Cutting a 14-site piece of the square lattice into fragments: lower bounds in the Hubbard model

The sites, with one orbital each, lie on a square grid:

 1   2   3   4   5
 6   7       8   9
10  11  12  13  14

The 18 nearest-neighbour bonds are 1–2–3–4–5, 6–7, 8–9, 10–11–12–13–14, 1–6, 2–7, 4–8, 5–9, 6–10, 7–11, 8–13 and 9–14. The Hamiltonian is H = −t Σ hᵢⱼ + U Σ nᵢ↑nᵢ↓, where hᵢⱼ = Σσ (c†ᵢσ cⱼσ + h.c.) hops along a bond. Here t = 1 and U = 4, so energies are in units of t.

We bound E₀, the lowest energy of this finite lattice model with 14 electrons, using interacting pieces of at most six sites.

Bounds are rounded outwards (lower ones down, upper ones up), unless marked “about”. Gaps and percentages come from the printed numbers.

From above, the best determinant found, with Sᶻ = 1, gives −7.819 and a matrix-product state of bond dimension 200 gives E₀ ≤ −8.919, with a hopping energy of −14.7. For a lower bound, put xᵢ = nᵢ − 1 and qᵢ = xᵢ²/2. Since Σxᵢ = 0, the on-site terms equal 4Σqᵢ. If H is cut into pieces, E₀ is at least the sum of their lowest eigenvalues, each taken over all electron numbers N and spins S (Anderson's bound).

Start with the stars (a site and its neighbours). Each term is shared equally among those of the 14 pieces that contain it. Like pieces share a row.

piece | how many | N, S | energy ≥
−(1/2)(h₁₂ + h₂₃ + h₂₇) + (4/3)(q₁ + q₃) + q₂ + q₇ | 6 | 4, 1 | −1.1152
−(1/2)(h₁₂ + h₁₆) + (4/3)q₁ + q₂ + q₆ | 6 | 3, 1/2 | −0.8558
−(1/2)(h₂₇ + h₆₇ + h₇,₁₁) + q₂ + q₆ + q₇ + q₁₁ | 2 | 4, 1 | −1.1701

So E₀ ≥ −6×1.1152 − 6×0.8558 − 2×1.1701 = −14.1662. The pieces' ground states disagree: ⟨h₁₂⟩ is 1.02 in {1, 2, 3, 7} but 1.27 in {1, 2, 6} (the symmetry-averaged trial state has 0.78), and ⟨q₇⟩ is 0.093 in {1, 2, 3, 7} but 0.187 in {2, 6, 7, 11} (the trial state has 0.097). Moving a little of a term to the piece where it contributes the higher energy raises the sum.

The next table tunes the shares, then adds a free-electron piece that spans the whole graph (its minimum is −Σ|one-electron levels|), and then lets overlapping pieces trade terms Sᵢ·Sⱼ, xᵢxⱼ and longer hops that cancel in the sum. A piece that lies inside a larger one is dropped. A linking piece is a bond that those rings miss, with its neighbours if that makes at most six.

pieces | how many | sites in each | equal | tuned | free piece | trades | gap/hopping energy | seconds
bonds | 18 | 2 | −24.65 | −24.63 | −15.96 | −15.96 | 48% | 0.2
stars | 14 | 3–4 | −14.17 | −12.00 | −11.95 | −11.71 | 19% | 0.7
connected triples | 30 | 3 | −16.25 | −14.98 | −13.48 | −13.47 | 31% | 1
squares with linking pieces | 8 | 4–5 | −13.07 | −11.27 | −11.27 | −10.90 | 13% | 0.6
connected sets of four | 44 | 4 | −15.18 | −11.34 | −11.34 | −10.89 | 13% | 5.1
fused squares (joined in pairs where they share a bond) with linking pieces | 6 | 5–6 | −11.63 | −10.34 | −10.34 | −10.03 | 7.6% | 3.2
bonds with all their neighbours | 10 | 5–6 | −12.21 | −10.27 | −10.27 | −9.86 | 6.4% | 7.5

For the bonds with all their neighbours, the three steps remove 59%, 0% and 12% of the equal shares' gap. Without the free piece, the tuned bonds do worse than simply dropping U, which gives about −18.41.

Here is a whole certificate on the fused squares with linking pieces, with the shares from the column “trades” rounded. Copies are images under the symmetries of H. A piece's slack is its mean in the symmetry-averaged trial state less its bound.

piece | copies | N, S | energy ≥ | slack
−0.29h₁₂ − 0.04h₁₄ − 0.66h₂₃ − 0.4h₂₇ − 0.34h₃₄ − 0.06h₄₇ + 0.04(q₁ + q₄) + 3.18q₂ + 2q₃ − 0.03q₇ + 0.39x₁x₂ + 0.04x₁x₇ + 0.37x₂x₃ + 0.05x₂x₇ − 0.37x₃x₄ + 0.27S₁·S₂ + 0.12S₁·S₇ + 0.24S₂·S₃ + 0.42S₂·S₇ − 0.24S₃·S₄ | 4 | 5, 1/2 | −1.186 | 0.136
−0.66(h₁₂ + h₁₀,₁₁) − 0.99(h₁₆ + h₆,₁₀) − 0.53(h₂₇ + h₇,₁₁) − 0.97h₆₇ + 3.96(q₁ + q₁₀) + 0.78(q₂ + q₁₁) + 4q₆ + 4.06q₇ − 0.39(x₁x₂ + x₁₀x₁₁) − 0.04(x₁x₇ + x₇x₁₀) − 0.05(x₂x₇ + x₇x₁₁) − 0.27(S₁·S₂ + S₁₀·S₁₁) − 0.12(S₁·S₇ + S₇·S₁₀) − 0.42(S₂·S₇ + S₇·S₁₁) | 2 | 6, 0 | −2.305 | 0.190
−0.05(h₁₂ + h₄₅ + h₁₀,₁₁ + h₁₃,₁₄) + 0.04(h₁₄ + h₂₅ + h₁₀,₁₃ + h₁₁,₁₄) − 0.01(h₁₆ + h₅₉ + h₆,₁₀ + h₉,₁₄) − 0.07(h₂₇ + h₄₈ + h₇,₁₁ + h₈,₁₃) + 0.06(h₂₈ + h₄₇ + h₇,₁₃ + h₈,₁₁) − 0.03(h₆₇ + h₈₉) | 1 | free | −0.696 | 0.204

So E₀ ≥ −4×1.186 − 2×2.305 − 0.696 = −10.050. The slacks of all copies add up to 1.128, which is this certificate's gap up to rounding, and 48% of that lies in the piece on {1, 2, 3, 4, 7} and its images. The best entry in the table of all the cuts gives −9.86 ≤ E₀ ≤ −8.919.